BC₃²²⁺ as a T: a lower bound from the local energy, built term by term

An electron moves around these fixed nuclei, with positions (x, y, z) in bohr:
  1: charge 5 at (−0.067, 0, 0)
  2: charge 6 at (0.173, 0, 0)
  3: charge 6 at (−0.067, 0.24, 0)
  4: charge 6 at (−0.067, −0.24, 0)
E is the ground-state energy. In atomic units, without the constant repulsion between the nuclei, H = −∇²/2 + V, where V is the sum over the nuclei of −(charge)/(distance from the nucleus). Write Δ for ∇².
A variational calculation with many Gaussians gives E ≈ −84.94 (computed). The task is to prove a lower bound without a basis set.

Terms that are alike share a coefficient, and are written as sums:
  Σ is over all the nuclei
  Σ_A is over nucleus 1
  Σ_B is over nucleus 2
  Σ_C is over nuclei 3 and 4
  Σ_K is over the pair (1, 2), 0.24 apart
  Σ_L is over the pairs (1, 3) and (1, 4), 0.24 apart
  Σ_M is over the pairs (2, 3) and (2, 4), 0.34 apart
  Σ_T is over the triples (1, 2, 3) and (1, 2, 4)
Inside a sum, a, b and d are the electron's distances from the first, second and third nucleus. So |∇a| = 1 and Δa = 2/a, and c = ∇a·∇b is the cosine of the angle between the directions to the two nuclei. Also r² = x² + y² + z².

The local energy of φ = exp(−S) is
  W = Hφ/φ = V + ΔS/2 − |∇S|²/2.
For any state ψ, integration by parts gives ⟨ψ|H − W|ψ⟩ = ∫|∇ψ − ψ∇φ/φ|²/2 ≥ 0, so E ≥ inf W (Barta's inequality). Here S must be finite inside the region. It may have cusps, but no kink across a surface, which would add a delta function to W. W is concave in the coefficients of S, so optimizing them is a convex problem with one constraint for each configuration, and only a few constraints are active. Adding a multiple of f to S changes W at the rate Δf/2 − ∇S·∇f. It can raise the best bound by at most its coefficient times the sum of these rates, weighted by the active constraints' Lagrange multipliers. Limits are for ε → 0⁺. Where W diverges, the constraint is that its leading coefficient is not negative, and the rates are those of that coefficient. The rates use the printed coefficients. Multipliers and optimized values are only computed. The multipliers add up to 1, apart from those where W diverges, and negligible ones are left out. “Proved” means that W ≥ the bound was verified for all configurations by interval arithmetic on boxes, with 1/r as a coordinate far away, and with each pole bounded through its coefficient. Proved bounds are rounded down, and the gaps and their percentages come from the bounds and E as printed.

Start with S = α Σ_A(a) + β Σ_B(a) + γ Σ_C(a), a product of orbitals on all the nuclei. W's poles at the nuclei must not be negative, so α ≥ 5, β ≥ 6 and γ ≥ 6. But far away all the ∇a are parallel, so |∇S|² tends to at least 529, and the best bound is only −529/2. S needs each cusp only near its own nucleus.

Each new term comes from a scan of simple ones, with additive constants sized from the variational calculation. Every candidate in turn is added, with all the coefficients roughly optimized, and one is picked by how close its bound comes to the computed E, with a penalty for a long formula. The other candidates shown are sampled afterwards, favouring those that gain, but leaving out any that beat it or nearly tie. Pairs of the candidates shown are tried too, though some may be skipped. A pair is kept only if it looks clearly better than those tried that include the term picked and have no tiny coefficient. The search also tries dropping a term that it added earlier, or changing any additive constant in it. These tries are reported only when they are adopted.

Round 1. About 300 candidates are tried for a term δf, including these:
  f = Σ_B(ln(0.1 + a²)), Δf = Σ_B(6/(0.1 + a²) − 4a²/(0.1 + a²)²).
  f = Σ_M(ab/(0.2 + a + b)), Δf = Σ_M(2a/(b(0.2 + a + b)) + 2b/(a(0.2 + a + b)) + 2c/(0.2 + a + b) − 2a(2 + c)/(0.2 + a + b)² − 2b(2 + c)/(0.2 + a + b)² + 4ab(1 + c)/(0.2 + a + b)³).
  f = ln(1.5 Σ_A(exp(−6a)) + Σ_B(exp(−6a)) + Σ_C(exp(−6a))).
  f = Σ_T(ln(a² + b² + d²)).
  f = ln(0.03 Σ_A(exp(−6a)) + Σ_B(exp(−6a)) + Σ_C(exp(−6a))).
With all the coefficients optimized again:
  f | best δ | bound
  Σ_B(ln(0.1 + a²)) | no gain (meaning under about 1% of what is left to gain)
  Σ_M(ab/(0.2 + a + b)) | 15 | −104.0
  ln(1.5 Σ_A(exp(−6a)) + Σ_B(exp(−6a)) + Σ_C(exp(−6a))) | −1.3 | −87.3
  Σ_T(ln(a² + b² + d²)) | no gain
  ln(0.03 Σ_A(exp(−6a)) + Σ_B(exp(−6a)) + Σ_C(exp(−6a))) | −1.4 | −94.0
Keep ln(1.5 Σ_A(exp(−6a)) + Σ_B(exp(−6a)) + Σ_C(exp(−6a))), so that S = α Σ_A(a) + β Σ_B(a) + γ Σ_C(a) + δ ln(1.5 Σ_A(exp(−6a)) + Σ_B(exp(−6a)) + Σ_C(exp(−6a))).
With δ = −1.35, γ = 1, β = 1.2 and α = −0.2, E ≥ −87.5 is proved, which leaves a gap of 2.6 to the computed E.

Round 2. About 240 candidates are tried for a term ηf, including these:
  f = ln(Σ_A(exp(−12a)) + Σ_B(exp(−12a)) + 30 Σ_C(exp(−12a))).
  f = Σ_A(√(0.1 + a²)), Δf = Σ_A(3/√(0.1 + a²) − a²/((0.1 + a²)√(0.1 + a²))).
  f = ln(0.03 Σ_A(exp(−8a)) + Σ_B(exp(−8a)) + Σ_C(exp(−8a))).
  f = Σ_L((a − b)³), Δf = Σ_L(−6a²/b + 30a + 6b²/a − 30b − 12ac + 12bc).
  f = Σ_B(a²/(0.05 + a)), Δf = Σ_B(6/(0.05 + a) − 6a/(0.05 + a)² + 2a²/(0.05 + a)³).
  f = Σ_M(ln(a + b)), Δf = Σ_M(2/(a(a + b)) + 2/(b(a + b)) − 2(1 + c)/(a + b)²).
  f = ln(Σ(1/(0.2 + a²))), for which, with m for the sum, ∇m = Σ((−2a/(0.2 + a²)²)∇a), Δm = Σ(8a²/(0.2 + a²)³ − 6/(0.2 + a²)²) and Δf = Δm/m − |∇m|²/m².
With all the coefficients optimized again:
  f | best η | bound
  ln(Σ_A(exp(−12a)) + Σ_B(exp(−12a)) + 30 Σ_C(exp(−12a))) | 0.036 | −86.66
  Σ_A(√(0.1 + a²)) | 1.8 | −86.40
  ln(0.03 Σ_A(exp(−8a)) + Σ_B(exp(−8a)) + Σ_C(exp(−8a))) | 0.044 | −87.23
  Σ_L((a − b)³) | −0.93 | −86.78
  Σ_B(a²/(0.05 + a)) | 0.21 | −87.29
  Σ_M(ln(a + b)) | −0.077 | −86.95
  ln(Σ(1/(0.2 + a²))) | −0.94 | −86.60
Keep Σ_A(√(0.1 + a²)), so that S = α Σ_A(a) + β Σ_B(a) + γ Σ_C(a) + δ ln(1.5 Σ_A(exp(−6a)) + Σ_B(exp(−6a)) + Σ_C(exp(−6a))) + η Σ_A(√(0.1 + a²)).
With η = 1.8, δ = −1.46, γ = 0.54, β = 1.08 and α = −0.9, E ≥ −86.42 is proved, which leaves a gap of 1.5.
At the optimum, the active constraints are:
  (1) (0.07, 0, 0.12), 0.16 from nucleus 2: multiplier 0.41
  (2) (−0.06, 0.09, 0), 0.090 from nucleus 1: multiplier 0.3
  (3) (0.29, 0, 0), 0.12 from nucleus 2: multiplier 0.17
  (4) (−0.111, 0.294, 0), 0.070 from nucleus 3: multiplier 0.12

Round 3. About 220 candidates are tried for a term ζf, including these:
  f = Σ_B(ln(0.1 + a²)).
  f = ln(Σ_A(exp(−3a)) + Σ_B(exp(−3a)) + 30 Σ_C(exp(−3a))).
  f = Σ_A(ln(0.03 + a²)), Δf = Σ_A(6/(0.03 + a²) − 4a²/(0.03 + a²)²).
  f = Σ_M(1/(0.03 + ab)), Δf = Σ_M(−2a/(b(0.03 + ab)²) − 2b/(a(0.03 + ab)²) − 2c/(0.03 + ab)² + 2a²/(0.03 + ab)³ + 2b²/(0.03 + ab)³ + 4abc/(0.03 + ab)³).
  f = Σ_K(ln(0.03 + ab)), Δf = Σ_K(2a/(b(0.03 + ab)) + 2b/(a(0.03 + ab)) + 2c/(0.03 + ab) − a²/(0.03 + ab)² − b²/(0.03 + ab)² − 2abc/(0.03 + ab)²).
  f = Σ_L(ln(a² + b²)), Δf = Σ_L(12/(a² + b²) − 4a²/(a² + b²)² − 4b²/(a² + b²)² − 8abc/(a² + b²)²).
With all the coefficients optimized again:
  f | rates at (1), (2), (3), (4) | weighted sum | best ζ | bound
  Σ_B(ln(0.1 + a²)) | 11, 5.0, 1.8, −26 | 3.2 | 0.15 | −86.11
  ln(Σ_A(exp(−3a)) + Σ_B(exp(−3a)) + 30 Σ_C(exp(−3a))) | 3.14, −14.6, 21.1, −3.14 | 0.12 | no gain
  Σ_A(ln(0.03 + a²)) | −2.2, 51, −41, −38 | 2.9 | 0.0092 | −86.38
  Σ_M(1/(0.03 + ab)) | 260, −230, 1400, 750 | 370 | 0.00073 | −86.15
  Σ_K(ln(0.03 + ab)) | −1.5, 28, −33, −39 | −2.5 | −0.029 | −86.37
  Σ_L(ln(a² + b²)) | −20, 200, −85, −83 | 27 | 0.0078 | −86.30
Keep Σ_B(ln(0.1 + a²)), so that S = α Σ_A(a) + β Σ_B(a) + γ Σ_C(a) + δ ln(1.5 Σ_A(exp(−6a)) + Σ_B(exp(−6a)) + Σ_C(exp(−6a))) + η Σ_A(√(0.1 + a²)) + ζ Σ_B(ln(0.1 + a²)).
With ζ = 0.14, η = 2, δ = −1.51, γ = 0.44, β = 0.6 and α = −1.01, E ≥ −86.17 is proved, which leaves a gap of 1.2.
At the optimum, the active constraints are:
  (1) (0.06, 0, 0.04), 0.12 from nucleus 2: multiplier 0.33
  (2) (−0.12, 0.31, 0), 0.088 from nucleus 3: multiplier 0.28
  (3) (−0.08, 0.1, 0), 0.10 from nucleus 1: multiplier 0.2
  (4) (0.11, 0, 0.2), 0.21 from nucleus 2: multiplier 0.19

Round 4. About 220 candidates are tried for a term κf, including these:
  f = Σ_M((a − b)³), Δf = Σ_M(−6a²/b + 30a + 6b²/a − 30b − 12ac + 12bc).
  f = (x³ − 3xy²)/(0.1 + r²)², Δf = −36x³/(0.1 + r²)³ + 108xy²/(0.1 + r²)³ + 24r²x³/(0.1 + r²)⁴ − 72r²xy²/(0.1 + r²)⁴.
  f = Σ_C(a²/(0.2 + a)), Δf = Σ_C(6/(0.2 + a) − 6a/(0.2 + a)² + 2a²/(0.2 + a)³).
  f = Σ_C(a²/(0.5 + a)), Δf = Σ_C(6/(0.5 + a) − 6a/(0.5 + a)² + 2a²/(0.5 + a)³).
With all the coefficients optimized again:
  f | rates at (1), (2), (3), (4) | weighted sum | best κ | bound
  Σ_M((a − b)³) | −1.7, −3.2, 0.23, −0.99 | −1.6 | −0.13 | −85.92
  (x³ − 3xy²)/(0.1 + r²)² | −4.5, −69, −31, −6.7 | −28 | −0.013 | −85.85
  Σ_C(a²/(0.2 + a)) | 4.9, −5.7, 7.5, −5.5 | 0.48 | 0.48 | −85.97
  Σ_C(a²/(0.5 + a)) | 4.1, −4.8, 5.0, −3.7 | 0.31 | 0.50 | −86.04
Keep (x³ − 3xy²)/(0.1 + r²)², so that S = α Σ_A(a) + β Σ_B(a) + γ Σ_C(a) + δ ln(1.5 Σ_A(exp(−6a)) + Σ_B(exp(−6a)) + Σ_C(exp(−6a))) + η Σ_A(√(0.1 + a²)) + ζ Σ_B(ln(0.1 + a²)) + κ(x³ − 3xy²)/(0.1 + r²)².
With κ = −0.013, ζ = 0.19, η = 2.2, δ = −1.497, γ = 0.37, β = 0.46 and α = −0.98, E ≥ −85.88 is proved, which leaves a gap of 0.94.
At the optimum, the active constraints with the largest multipliers are:
  (1) (0.04, 0.06, 0), 0.12 from nucleus 1: multiplier 0.4
  (2) (−0.1, 0.32, 0), 0.087 from nucleus 3: multiplier 0.22
  (3) (−0.122, 0.086, 0), 0.10 from nucleus 1: multiplier 0.13
  (4) (0.13, 0.14, 0.2), 0.25 from nucleus 2: multiplier 0.09

Round 5. About 210 candidates are tried for a term νf, including these:
  f = x²/(0.01 + r²), Δf = 2/(0.01 + r²) − 14x²/(0.01 + r²)² + 8r²x²/(0.01 + r²)³.
  f = Σ_T(abd/(a + b + d)³).
  f = ln(Σ(1/(0.3 + a)²)), for which, with m for the sum, ∇m = Σ((−2/(0.3 + a)³)∇a), Δm = Σ(6/(0.3 + a)⁴ − 4/(a(0.3 + a)³)) and Δf = Δm/m − |∇m|²/m².
  f = Σ_K(ln(a + b)), Δf = Σ_K(2/(a(a + b)) + 2/(b(a + b)) − 2(1 + c)/(a + b)²).
  f = ln(0.7 Σ_A(exp(−12a)) + Σ_B(exp(−12a)) + Σ_C(exp(−12a))).
  f = ln(Σ_A(exp(−12a)) + Σ_B(exp(−12a)) + 1.5 Σ_C(exp(−12a))).
With all the coefficients optimized again:
  f | best ν | bound
  x²/(0.01 + r²) | no gain
  Σ_T(abd/(a + b + d)³) | −0.12 | −85.73
  ln(Σ(1/(0.3 + a)²)) | 0.088 | −85.76
  Σ_K(ln(a + b)) | 0.015 | −85.79
  ln(0.7 Σ_A(exp(−12a)) + Σ_B(exp(−12a)) + Σ_C(exp(−12a))) | 0.036 | −85.66
  ln(Σ_A(exp(−12a)) + Σ_B(exp(−12a)) + 1.5 Σ_C(exp(−12a))) | 0.045 | −85.53
Keep ln(Σ_A(exp(−12a)) + Σ_B(exp(−12a)) + 1.5 Σ_C(exp(−12a))), so that S = α Σ_A(a) + β Σ_B(a) + γ Σ_C(a) + δ ln(1.5 Σ_A(exp(−6a)) + Σ_B(exp(−6a)) + Σ_C(exp(−6a))) + η Σ_A(√(0.1 + a²)) + ζ Σ_B(ln(0.1 + a²)) + κ(x³ − 3xy²)/(0.1 + r²)² + ν ln(Σ_A(exp(−12a)) + Σ_B(exp(−12a)) + 1.5 Σ_C(exp(−12a))).
With ν = 0.045, κ = −0.015, ζ = 0.13, η = 2.2, δ = −1.637, γ = 0.32, β = 0.544 and α = −1.14, E ≥ −85.56 is proved, which leaves a gap of 0.62.

So far, S = −1.14 Σ_A(a) + 0.544 Σ_B(a) + 0.32 Σ_C(a) − 1.637 ln(1.5 Σ_A(exp(−6a)) + Σ_B(exp(−6a)) + Σ_C(exp(−6a))) + 2.2 Σ_A(√(0.1 + a²)) + 0.13 Σ_B(ln(0.1 + a²)) − 0.015(x³ − 3xy²)/(0.1 + r²)² + 0.045 ln(Σ_A(exp(−12a)) + Σ_B(exp(−12a)) + 1.5 Σ_C(exp(−12a)))
gives E ≥ −85.56. The gap is 0.73% of the binding energy, −E.

The search went further. Those steps are left out, as each gained little or was not proved, but they did lead to a better bound. The best one proved is E ≥ −85.48, which leaves a gap of 0.54, and comes from
  S = −1.06 Σ_A(a) + 0.563 Σ_B(a) + 0.36 Σ_C(a) − 1.61 ln(1.5 Σ_A(exp(−6a)) + Σ_B(exp(−6a)) + Σ_C(exp(−6a))) + 2.1 Σ_A(√(0.1 + a²)) + 0.13 Σ_B(ln(0.1 + a²)) − 0.012(x³ − 3xy²)/(0.1 + r²)² + 0.04 ln(Σ_A(exp(−12a)) + Σ_B(exp(−12a)) + 1.5 Σ_C(exp(−12a))) − 0.13 Σ_M((a − b)³).